3-state Potts model on the centred square lattice, with J₁, J₂′ and J₃

The infinite centred square lattice consists of the integer points (x, y), of type A where x + y is even and B where it is odd, with metric R² = x² + y². Each site has one of 3 colours s, and H = Σ J δ(sᵢ, sⱼ), counting each pair once, with couplings labelled by symmetry class.

class | R² | example | pairs per site
1 | 1 | (0,0) to (1,0), A–B | 2
2′ | 2 | (1,0) to (0,1), B–B | 1
3 | 4 | (0,0) to (2,0), A–A | 1

Bound the ground-state energy per site, E₀, for (J₁, J₂′, J₃) = (−4, 3, 3), (−6, 1, 1), (6, 5, 4) and (3, 3, 2).

With spatial averages P = ⟨δ(sᵢ, sⱼ)⟩, the energy per site is E = 2J₁P₁ + J₂′P₂′ + J₃P₃. An inequality that holds in every state of a small cluster can be averaged over all the cluster's symmetry images. That makes it a linear constraint on these moments in any configuration, periodic or not. Below, a, b, c, … are the values on a cluster's sites, in order, and brackets give the classes of their pairs. Each step adds a constraint that the last optimum violates, and minimizes E again. The steps were picked from a wider search, with the final certificate known.

For (−4, 3, 3), E = −8P₁ + 3P₂′ + 3P₃. Term by term, E ≥ −8 at the moments (P₁, P₂′, P₃) = (1, 0, 0).
On the straight row a (0,0), b (1,0), c (2,0) [ab, bc in class 1; ac in 3], weights 1, −1, 1 give ⟨Σ N²⟩ = 3 − 4P₁ + 2P₃ ≥ 1, or L₁ = 1 − 2P₁ + P₃ ≥ 0. Here N is the total weight of the sites of one colour, and 3 integers with a given sum have the least Σ N² when as equal as possible. It was −1 at the last optimum; now linear programming gives E ≥ −5 at (1, 0, 1).
On the right triangle a (0,0), b (1,0), c (0,1) [ab, ac in 1; bc in 2′], weights −1, 1, 1 give ⟨Σ N²⟩ = 3 − 4P₁ + 2P₂′ ≥ 1, or L₂ = 1 − 2P₁ + P₂′ ≥ 0. It was −1; now E ≥ −4 at (1/2, 0, 0).
The certificate is E + 4 = 3L₁ + L₂ + 2P₂′, in which no term is negative. From above, a search of periodic cells suggests colour 1 at (0,0), (1,0), (1,2), (1,3); otherwise colour 2, with periods (2,2), (2,−2) (8-site 2×2 cell). Per cell 8 of 16, 0 of 8 and 0 of 8 pairs are alike, which matches the optimum, so E₀ = −4.
Relative to the ordering energy (a uniformly random configuration’s energy minus this one’s), −2/3 + 4 = 10/3, the gap went 120%, 30%, 0, and dropping one constraint reopens it to 30% (L₁) or 30% (L₂). For general couplings the multipliers are J₃ on L₁, −J₁ − J₃ on L₂ and J₁ + J₂′ + J₃ on P₂′. Varying J₂′ alone, the proof holds for J₂′ ≥ 1. Below 1 the structure is beaten by colour 1 everywhere, with moments (1, 1, 1).

For (−6, 1, 1), E = −12P₁ + P₂′ + P₃. With L₁ and L₂, E ≥ −10 at (1, 1, 1).
The certificate is E + 10 = L₁ + L₂ + 8(1 − P₁). Take colour 1 everywhere. Per cell 4 of 4, 2 of 2 and 2 of 2 pairs are alike, which matches the optimum, so E₀ = −10.
Relative to the ordering energy, −10/3 + 10 = 20/3, dropping one constraint reopens the gap to 15% (L₁) or 15% (L₂). For general couplings the multipliers are J₃ on L₁, J₂′ on L₂ and −2J₁ − 2J₂′ − 2J₃ on (1 − P₁). Varying J₂′ alone, the proof holds for 0 ≤ J₂′ ≤ 5. Above 5 the structure is beaten by colour 1 at (0,0), (1,0), (1,2), (1,3); otherwise colour 2, with periods (2,2), (2,−2) (8-site 2×2 cell), with moments (1/2, 0, 0).

For (6, 5, 4), E = 12P₁ + 5P₂′ + 4P₃. With L₁ and L₂, E ≥ 0 at (0, 0, 0).
On a (0,0), b (1,0), c (2,0), d (0,1), e (1,1), with [ab] for δ(a, b), add these lines, whose means follow the arrows:
  2([ab] + [ad] + [de]) + [bc] + [be] → 8P₁
  2[bd] → 2P₂′
  [ac] → P₃
  [ae] − [ce] → 0, in a further class 2, with R² = 2
Over 3⁵ states the least sum is 1, so L₃ = −1 + 8P₁ + 2P₂′ + P₃ ≥ 0. It was −1; now E ≥ 3/2 at (1/8, 0, 0).
On a (0,0), b (1,0), c (2,0), d (0,1), e (2,1), f (0,2), g (1,2), k (2,2), add:
  [ab] + [ad] + [bc] + [ce] + [df] + [ek] + [fg] + [gk] → 8P₁
  [bd] + [be] + [dg] + [eg] → 4P₂′
  [ac] + [af] + [ck] + [fk] → 4P₃
Over 3⁸ states the least sum is 2, so L₄ = −1 + 4P₁ + 2P₂′ + 2P₃ ≥ 0. It was −1/2; now E ≥ 7/3 at (1/12, 0, 1/3).
On the square a (0,0), b (1,0), c (0,1), d (1,1) [ab, ac, bd, cd in 1; ad in 2; bc in 2′], unit weights give ⟨Σ N²⟩ = 4 + 8P₁ + 2P₂′ + 2P₂ ≥ 4+1+1, or −1 + 4P₁ + P₂′ + P₂ ≥ 0. On a (0,0), b (1,0), c (2,0), d (0,1) [ab, ad, bc in 1; bd in 2′; ac in 3; cd in a further class 4, with R² = 5], unit weights give ⟨Σ N²⟩ = 4 + 6P₁ + 2P₂′ + 2P₃ + 2P₄ ≥ 4+1+1, or −1 + 3P₁ + P₂′ + P₃ + P₄ ≥ 0. On a (−1,−1), b (0,0), c (1,0), d (0,1) [bc, bd in 1; ab in 2; cd in 2′; ac, ad in 4], weights −1, 1, 1, 1 give ⟨Σ N²⟩ = 4 + 4P₁ + 2P₂′ − 2P₂ − 4P₄ ≥ 1+1, or 1 + 2P₁ + P₂′ − P₂ − 2P₄ ≥ 0. Adding these three with weights 1, 2 and 1 cancels P₂ and P₄ and leaves −2 + 12P₁ + 4P₂′ + 2P₃ ≥ 0, or L₅ = −1 + 6P₁ + 2P₂′ + P₃ ≥ 0. It was −1/6; now E ≥ 5/2 at (0, 1/2, 0).
The certificate is E − 5/2 = (3/2)L₄ + L₅. Take colour 1 where x − y ≡ 0 mod 3; colour 2 for 1; otherwise colour 3 (6-site cell). Per cell 0 of 12, 3 of 6 and 0 of 6 pairs are alike, which matches the optimum, so E₀ = 5/2.
Relative to the ordering energy, 7 − 5/2 = 9/2, the gap went 56%, 22%, 3.7%, 0, and dropping one constraint reopens it to 11% (L₄) or 3.7% (L₅). The simpler choice of colour 1 at (1,0); colour 2 at (0,1); otherwise colour 3, with periods (2,0), (0,2) (4-site √2×√2 cell) has moments (0, 0, 1), so the certificate's nonzero term is L₄ = 1, and it lies (3/2)·1 = 3/2 above the lower bound.

For (3, 3, 2), E = 6P₁ + 3P₂′ + 2P₃. With L₁ to L₅, E ≥ 5/4 at (1/8, 0, 1/4).
The certificate is E − 5/4 = (3/4)L₄ + (1/2)L₅ + (1/2)P₂′. Take colour 1 at (1,0), (3,0), (1,2), (3,2); colour 2 at (0,0), (1,1), (3,1), (2,2), (0,3), (2,3); otherwise colour 3, with periods (4,0), (0,4) (16-site 2√2×2√2 cell). Per cell 4 of 32, 0 of 16 and 4 of 16 pairs are alike, which matches the optimum, so E₀ = 5/4.
Relative to the ordering energy, 11/3 − 5/4 = 29/12, dropping one constraint reopens the gap to 10% (L₄) or 3.4% (L₅). As P₃ = 1/4 + (3/4)L₄ − (1/2)L₅ − (1/2)P₂′, any configuration within ε of E₀ has 1/4 − ε ≤ P₃ ≤ 1/4 + ε.

The searches whose results were kept took 0.6 s.